Handy–Bessis bounds for a linear rotor in the potential −2 cos θ − 5 cos²θ, with M = 0

A linear rigid rotor at an angle θ to a field has H = J² + V, with V = −2 cos θ − 5 cos²θ, in units of its rotational constant. Its angular momentum about the field is M = 0, and J is not truncated. Bound the lowest level of this sector, E₀.

Bounds, including derived ones, are rounded outwards (lower ones down, upper ones up). Widths come from the printed numbers.

Let z = cos θ, with a prime for d/dz. The lowest state has no node, so μₜ = ∫zᵗψ dz are the moments of a positive measure. For a test function h, (H − E)h = R with
  R = (z² − 1)h″ + 2zh′ + (−5z² − 2z − E)h.
At E = E₀, ∫Rψ dz = 0. Taking h = zᵗ gives
  −5μₜ₊₂ − 2μₜ₊₁ + [t(t + 1) − E]μₜ − t(t − 1)μₜ₋₂ = 0
With μ₀ = 1, in terms of E and μ₁,
  μ₂ = −0.2E − 0.4μ₁
  μ₃ = 0.08E + 0.56μ₁ − 0.2Eμ₁
  μ₄ = −0.4 − 0.272E + 0.04E² − 0.704μ₁ + 0.16Eμ₁
  μ₅ = (100 + 188E − 20E² + 266μ₁ − 410Eμ₁ + 25E²μ₁)/625
  μ₆ = (−5200 − 2026E + 710E² − 25E³ − 6332μ₁ + 3260Eμ₁ − 150E²μ₁)/3125

Their Hankel matrix must be positive, also when weighted by 1 − z². For instance,
  μ₂ − μ₁² = −0.2E − 0.4μ₁ − μ₁² ≥ 0
  μ₂μ₄ − μ₃² = 0.08E + 0.048E² − 0.008E³ + 0.16μ₁ + 0.16Eμ₁ − 0.016E²μ₁ − 0.032μ₁² + 0.16Eμ₁² − 0.04E²μ₁² ≥ 0
Where that fails, some h has R > 0, which the integral above forbids at E₀. At E = −5,
  h = z² + 0.7
  h′ = 2z
  h″ = 2
  R = −5z⁴ − 2z³ + 7.5z² − 1.4z + 1.5
R is positive for −1 < z < 1. As h > 0 too, the local energy E + R/h exceeds E, and E₀ > −5 (Barta).
At E = −3.152,
  h = z⁶ + 2z⁵ + 4z⁴ + 8.4z³ + 13.5z² + 13z + 8.58
  h′ = 6z⁵ + 10z⁴ + 16z³ + 25.2z² + 27z + 13
  h″ = 30z⁴ + 40z³ + 48z² + 50.4z + 27
  R = −5z⁸ − 12z⁷ + 21.152z⁶ + 16.304z⁵ − 21.692z⁴ − 4.7232z³ + 6.652z² − 0.584z + 0.04416
R is positive for −1 < z < 1, with minimum 0.016 at z ≈ 0.719. Also h > 0, so E₀ > −3.152.
At E = −2.9,
  h = −z⁴ − 2z³ − 2z² − 3z − 1.2
  h′ = −4z³ − 6z² − 4z − 3
  h″ = −12z² − 12z − 4
  R = 5z⁶ + 12z⁵ − 8.9z⁴ − 10.8z³ + 6.2z² − 0.3z + 0.52
R is positive for −1 < z < 1, with minimum 0.11 at z ≈ 0.708. Here h changes sign at z ≈ −0.506. Kept only where h < 0, so that hR < 0, the test function is a trial state of energy below E, so E₀ < −2.9.
At E = −3.135,
  h = −z⁶ − 2z⁵ − 4z⁴ − 8.6z³ − 13.4z² − 13.36z − 8.4
  h′ = −6z⁵ − 10z⁴ − 16z³ − 25.8z² − 26.8z − 13.36
  h″ = −30z⁴ − 40z³ − 48z² − 51.6z − 26.8
  R = 5z⁸ + 12z⁷ − 21.135z⁶ − 15.27z⁵ + 21.66z⁴ + 3.439z³ − 5.689z² − 0.2036z + 0.466
R is positive for −1 < z < 1, with minimum 0.020 at z ≈ 0.446. Here h < 0, so the local energy E + R/h is below E, and E₀ < −3.135.
The table has the best bounds found as more moments are used, each with an exactly checked h. Diagonalization guides the search for E. The interval's width is relative to the first excitation energy in this sector, E₁ − E₀ ≈ 2.90.

moments up to | matrix size | E₀ | width | seconds
z² | 2 | [−7.1, 0.3] | 2.6 | 0.03
z⁴ | 3 | [−4.3, −1.4] | 1.0 | 0.02
z⁶ | 4 | [−3.29, −2.99] | 0.10 | 0.03
z⁸ | 5 | [−3.150, −3.137] | 0.0045 | 0.03
z¹⁰ | 6 | [−3.14334, −3.14305] | 1.0×10⁻⁴ | 0.04
z¹² | 7 | [−3.1431967, −3.1431927] | 1.4×10⁻⁶ | 0.05
z¹⁴ | 8 | [−3.14319469, −3.14319464] | 1.7×10⁻⁸ | 0.05

With moments up to z⁶: without the matrix weighted by 1 − z², only E₀ ≤ −2.6 is found.

Perturbation theory about the free rotor multiplies its lowest state by 1 + h₁ + h₂ + …, with
  h₁ = (6z + 5z²)/6
  h₂ = (180z + 112z² + 120z³ + 45z⁴)/216
Its partial sums, of the terms as rounded, compare with the best bounds on E₀ as follows.

order | energy term | sum | (sum − nearer bound)/(E₁ − E₀)
0 and 1 | −5/3 ≈ −1.667 | −1.667 | 0.51
2 | −28/27 ≈ −1.037 | −2.704 | 0.15
3 | −1360/1701 ≈ −0.800 | −3.504 | −0.12
4 | ≈ −0.322 | −3.826 | −0.24
5 | ≈ 0.334 | −3.492 | −0.12
6 | ≈ 0.784 | −2.708 | 0.15

Let E* be the lowest level for M = 1. With test functions (1 − z²)^(1/2) h,
  R = (z² − 1)h″ + 4zh′ + (−5z² − 2z + 2 − E)h
  −5μₜ₊₂ − 2μₜ₊₁ + [(t + 1)(t + 2) − E]μₜ − t(t − 1)μₜ₋₂ = 0
  μ₂ = 0.4 − 0.2E − 0.4μ₁
  μ₃ = −0.16 + 0.08E + 1.36μ₁ − 0.2Eμ₁
  μ₄ = 0.624 − 0.592E + 0.04E² − 1.504μ₁ + 0.16Eμ₁
At E = 0.44,
  h = z⁴ + z³ + 2.7z² + 2.4z + 3.74
  h′ = 4z³ + 3z² + 5.4z + 2.4
  h″ = 12z² + 6z + 5.4
  R = −5z⁶ − 7z⁵ + 14.06z⁴ + 2.16z³ − 4.288z² − 0.136z + 0.4344
R is positive for −1 < z < 1, with minimum 0.075 at z ≈ −0.408. Also h > 0, so E* > 0.44.
At E = 0.62,
  h = −z⁴ − 2z³ − 4z² − 4.3z − 5.7
  h′ = −4z³ − 6z² − 8z − 4.3
  h″ = −12z² − 12z − 8
  R = 5z⁶ + 12z⁵ − 5.38z⁴ − 9.26z³ + 3.58z² + 0.266z + 0.134
R is positive for −1 < z < 1, with minimum 0.051 at z ≈ 0.599. Here h < 0, so the local energy E + R/h is below E, and E* < 0.62.
Moments up to z¹⁴ put E* in [0.54196956, 0.54196957], and E* − E₀ in [3.68516420, 3.68516426].